Magnetization steps of spins 5/2 on a pentagonal bipyramid

All 7 sites have spin s = 5/2. H = Σ J Sᵢ·Sⱼ over 15 bonds:
J = 1 on 1–2, 1–5, 1–6, 1–7, 2–3, 2–6, 2–7, 3–4, 3–6, 3–7, 4–5, 4–6, 4–7, 5–6, 5–7
Bound the lowest energy E(S) of each total spin. With M the total Sᶻ, which M are provably the ground state's in H − hM?

Bounds on E(S) are rounded outwards (lower ones down, upper ones up). Gaps, steps and percentages come from the printed numbers.

The polarized state has E(35/2) = 15×6.25 = 93.75. A magnon Σ uᵢS⁻ᵢ lowers this by ε if εuᵢ = Σⱼ J sⱼ(uᵢ − uⱼ). Here Σⱼ J sⱼ is 10 on {1…5} and 12.5 on {6,7}, which leads to ε(ε − 25/2)(ε − 35/2)(ε² − (45/2)ε + 475/4)² = 0. The largest ε is 17.5. With each spin split into 2s spins 1/2, magnons are bosons whose hard cores and SᶻSᶻ repulsion (J > 0) only raise the energy, so E(35/2 − k) ≥ 93.75 − 17.5k, and ε is the saturation field. A mode with this ε has u = 2 on {1…5} and −5 on {6,7}.

For S = 15/2, split H − (350/47)M into solvable pieces and their symmetry images, whose minima add up to a lower bound. S(A) sums the spins on the sites A, and a ⊗ b → c gives the sizes of two spins and of their sum. M′ is a piece's own M:
  (7/47) S₁·S₂ − (35/47)M′ is least at 5/2 ⊗ 5/2 → 4: (7/47)×(5/4) − (35/47)×4 = −525/188; likewise S₁·S₅, S₂·S₃, S₃·S₄ and S₄·S₅
  (10/47) S(1,2,6)² − (70/47)M′ is least at spin 5/2: (10/47)×(35/4) − (70/47)×(5/2) = −175/94 [10 images]
  (7/47) S(6,7)·S(1…5) is least at 5 ⊗ 25/2 → 15/2: (7/47)×(−135/2) = −945/94
Bonds in several pieces get their full J: 2×20/47 + 7/47 = 1 on 1–2, 1–6 (and bonds equivalent by symmetry). The pieces' fields total 4×70/47 + 2×35/47 = 350/47 on 1…5; 5×70/47 = 350/47 on 6, 7. Subtract the squares' s(s+1) terms, 2625/47. The sum is −5×525/188 − 10×175/94 − 945/94 − 2625/47 = −18515/188, so at M = S, E(S) ≥ −18515/188 + (350/47)S.

A moment bound minimizes ⟨H⟩ requiring only ⟨O†O⟩ ≥ 0 for spin polynomials O of a given degree (at degree 3, scalars and vectors on connected sites), and that S² acts as S(S+1) in the moments used. From degree 2 it also uses two facts about a sector's lowest state: ⟨[H, Sᵢ·Sⱼ×Sₖ]⟩ = 0, and ⟨[O, [H, O]]⟩ ≥ 0 for O = Σ c Sᵢ·Sⱼ. At S = 15/2 the sizes are 4 (<0.1 s), 29 (<0.1 s) and 146 (0.4 s) moments. Certified bounds on E(S), with the pieces retuned for each S:
S | multiplets | magnons ≥ | pieces ≥ | degree 1 ≥ | degree 2 ≥ | degree 3 ≥ | trial ≤
33/2 | 6 | 76.25 | 75.50 | 61.24 | 76.24 | 76.24 | 76.25
31/2 | 21 | 58.75 | 57.29 | 44.74 | 59.74 | 59.74 | 59.76
29/2 | 56 | 41.25 | 41.20 | 29.24 | 44.24 | 44.24 | 44.26
27/2 | 126 | 23.75 | 25.28 | 14.74 | 29.74 | 29.74 | 29.76
25/2 | 252 | 6.25 | 11.41 | 1.24 | 16.24 | 16.24 | 16.26
23/2 | 455 | −11.25 | −2.14 | −11.26 | 3.74 | 3.74 | 3.76
21/2 | 750 | −28.75 | −13.67 | −22.76 | −7.76 | −7.76 | −7.74
19/2 | 1140 | −46.25 | −24.79 | −33.26 | −18.26 | −18.26 | −18.24
17/2 | 1610 | −63.75 | −33.93 | −42.76 | −27.76 | −27.76 | −27.74
15/2 | 2121 | −81.25 | −42.64 | −47.73 | −36.26 | −36.26 | −36.24
13/2 | 2604 | −98.75 | −48.48 | −51.52 | −40.59 | −40.42 | −40.29
11/2 | 2975 | −116.25 | −53.75 | −54.58 | −44.20 | −43.90 | −43.65
9/2 | 3150 | −133.75 | −57.75 | −56.92 | −47.07 | −46.63 | −46.31
7/2 | 3060 | −151.25 | −60.75 | −58.53 | −49.21 | −48.62 | −48.28
5/2 | 2666 | −168.75 | −63.75 | −59.41 | −50.60 | −49.88 | −49.55
3/2 | 1974 | −186.25 | −63.75 | −59.55 | −51.24 | −50.41 | −50.09
1/2 | 1050 | −203.75 | −63.75 | −58.88 | −51.13 | −50.55 | −49.94
At S = 1/2 the degree 3 minimization didn't converge, so that bound holds but may be needlessly low.

Relative to the spectrum's width, about 93.75 + 50.09 = 143.84, the worst gaps to the trial energies are 107% for magnons (at S = 1/2), 9.9% for pieces (at S = 5/2), 10% for degree 1 (at S = 17/2), 0.83% for degree 2 (at S = 1/2) and 0.42% for degree 3 (at S = 1/2).

M = S is lowest wherever its trial energy − hS is below the lower bound − hS′ of every other spin S′. That proves these steps below saturation:
  M = 5/2 between h = −49.55 + 50.41 = 0.86 and −48.62 + 49.55 = 0.93
  M = 7/2 between h = −48.28 + 49.88 = 1.6 and −46.63 + 48.28 = 1.65
  M = 9/2 between h = −46.31 + 48.62 = 2.31 and −43.9 + 46.31 = 2.41
  M = 11/2 between h = −43.65 + 46.63 = 2.98 and −40.42 + 43.65 = 3.23
  M = 13/2 between h = −40.29 + 43.9 = 3.61 and −36.26 + 40.29 = 4.03
  M = 15/2 between h = −36.24 + 40.42 = 4.18 and −27.76 + 36.24 = 8.48
  M = 17/2 between h = −27.74 + 36.26 = 8.52 and −18.26 + 27.74 = 9.48
  M = 19/2 between h = −18.24 + 27.76 = 9.52 and −7.76 + 18.24 = 10.48
  M = 21/2 between h = −7.74 + 18.26 = 10.52 and 3.74 + 7.74 = 11.48
  M = 23/2 between h = 3.76 + 7.76 = 11.52 and 16.24 − 3.76 = 12.48
  M = 25/2 between h = 16.26 − 3.74 = 12.52 and 29.74 − 16.26 = 13.48
  M = 27/2 between h = 29.76 − 16.24 = 13.52 and 44.24 − 29.76 = 14.48
  M = 29/2 between h = 44.26 − 29.74 = 14.52 and 59.74 − 44.26 = 15.48
  M = 31/2 between h = 59.76 − 44.24 = 15.52 and 76.25 − 59.76 = 16.49
  M = 33/2 between h = 76.25 − 59.74 = 16.51 and 93.75 − 76.25 = 17.5
The widest of these, at 3/7 of the full M, spans 25% of the saturation field. The table leaves M = 1/2 and 3/2 undecided.